The critical coupling of a confined well in two dimensions

(a) A particle in two dimensions is kept in r < 1, with ψ = 0 at r = 1. It has H = p² − λv, with ħ = 1 and v = 4 − r². Enclose the coupling λ₁ above which it has a negative level.
(b) Enclose the coupling λ₁ above which it has a negative level with angular momentum ℓ = 1. The rest is as in (a).
(c) Enclose the coupling λ₁ above which it has a negative level with angular momentum ℓ = 2. The rest is as in (a).

Bounds are rounded outwards (lower ones down, upper ones up), and β is rounded up. Gaps and percentages come from the rounded numbers as printed.

(a) The lowest state f is radial. Here ∇²f = f″ + f′/r, with weight r. The wall sets f(1) = 0. Let G invert f ↦ −∇²f; here Grⁿ = (1 − rⁿ⁺²)/((n + 2)²). Then 1/λ₁ is the top eigenvalue of the positive Birman–Schwinger operator K = Gv. The trace of K is (Gv)(0) = 1 − 1/16 = 15/16, so λ₁ ≥ 16/15 > 1.0666.

For f > 0 and g = Kf, −∇²g = vf, so Barta's inequality and the Rayleigh quotient of g give inf f/g ≤ λ₁ ≤ ∫vfg/∫vg². Integrals use ∫rⁿ = 1/(n + 2) with the weight.

With f = 1 − r², vf = 4 − 5r² + r⁴ and g = (1/144)h, where h = 103 − 144r² + 45r⁴ − 4r⁶.
  (103 − 41r² + 4r⁴)(f/g − 144/103) = 5904r²/103 − 576r⁴/103 = r²(5904/103 − 576r²/103) ≥ 0
  ∫vfh = 206 − 1091/4 + 1003/6 − 385/8 + 13/2 − 1/3 = 1403/24
  ∫vh² = 21218 − 129265/4 + 24948 − 42571/4 + 13246/5 − 1539/4 + 212/7 − 1 = 770103/140
So λ₁ ≥ 144/103 > 1.3980 and λ₁ ≤ 144·(1403/24)/(770103/140) < 1.5304.

By the trace, K's other eigenvalues are at most 15/16 − 256701/392840 ≤ 0.29 = β. This f has ∫vf² = 2 − 9/4 + 1 − 1/8 = 5/8, and Temple's inequality for K gives λ₁ ≥ (∫vfg − β∫vf²)/(∫vg² − β∫vfg) = (1403/3456 − 0.29·(5/8))/(85567/322560 − 0.29·(1403/3456)) > 1.5229.

So 1.5229 ≤ λ₁ ≤ 1.5304, a gap of 0.49% of λ₁ itself. Numerically (uncertified) λ₁ ≈ 1.52839. On the same scale the lower bounds 1.0666, 1.3980 and 1.5229 miss it by 30%, 8.5% and 0.36%, and the upper by 0.13%.

(b) Writing ψ = re^(iθ)f(r) makes f a radial function in 4 dimensions, with ∇²f = f″ + 3f′/r and weight r³. Let G invert f ↦ −∇²f; here Grⁿ = (1 − rⁿ⁺²)/((n + 2)(n + 4)). The trace of K is (Gv)(0) = 1/2 − 1/24 = 11/24, so λ₁ ≥ 24/11 > 2.18.

Integrals use ∫rⁿ = 1/(n + 4) with the weight.

With f = 1 − r², vf = 4 − 5r² + r⁴ and g = (1/48)h, where h = 15 − 24r² + 10r⁴ − r⁶.
  (15 − 9r² + r⁴)(f/g − 16/5) = 144r²/5 − 16r⁴/5 = r²(144/5 − 16r²/5) ≥ 0
  ∫vfh = 15 − 57/2 + 175/8 − 39/5 + 5/4 − 1/14 = 491/280
  ∫vh² = 225 − 1035/2 + 528 − 1458/5 + 551/6 − 114/7 + 3/2 − 1/18 = 6581/315
So λ₁ ≥ 16/5 = 3.2 and λ₁ ≤ 48·(491/280)/(6581/315) = 26514/6581 < 4.03.

By the trace, K's other eigenvalues are at most 11/24 − 6581/26514 ≤ 0.22 = β. This f has ∫vf² = 1 − 3/2 + 3/4 − 1/10 = 3/20, and Temple's inequality for K gives λ₁ ≥ (∫vfg − β∫vf²)/(∫vg² − β∫vfg) = (491/13440 − 0.22·(3/20))/(6581/725760 − 0.22·(491/13440)) = 32049/9349 > 3.42.

So 3.42 ≤ λ₁ ≤ 4.03, a gap of 15% of λ₁ itself. Numerically (uncertified) λ₁ ≈ 4.000. On the same scale the lower bounds 2.18, 3.20 and 3.42 miss it by 46%, 20% and 15%, and the upper by 0.75%.

(c) Writing ψ = r²e^(2iθ)f(r) makes f a radial function in 6 dimensions, with ∇²f = f″ + 5f′/r and weight r⁵. Let G invert f ↦ −∇²f; here Grⁿ = (1 − rⁿ⁺²)/((n + 2)(n + 6)). The trace of K is (Gv)(0) = 1/3 − 1/32 = 29/96, so λ₁ ≥ 96/29 > 3.31.

Integrals use ∫rⁿ = 1/(n + 6) with the weight.

With f = 1 − r², vf = 4 − 5r² + r⁴ and g = (1/480)h, where h = 93 − 160r² + 75r⁴ − 8r⁶.
  (93 − 67r² + 8r⁴)(f/g − 41/8) = 27/8 + 2747r²/8 − 41r⁴ = r²(2747/8 − 41r²) + 27/8 ≥ 0
  ∫vfh = 62 − 1105/8 + 1193/10 − 189/4 + 115/14 − 1/2 = 1019/280
  ∫vh² = 5766 − 127689/8 + 18796 − 70751/6 + 29114/7 − 12985/16 + 728/9 − 16/5 = 1180927/5040
So λ₁ ≥ 41/8 > 5.12 and λ₁ ≤ 480·(1019/280)/(1180927/5040) < 7.46.

So 5.12 ≤ λ₁ ≤ 7.46, a gap of 32% of λ₁ itself. Numerically (uncertified) λ₁ ≈ 7.334. On the same scale the lower bounds 3.31 and 5.12 miss it by 55% and 30%, and the upper by 1.7%.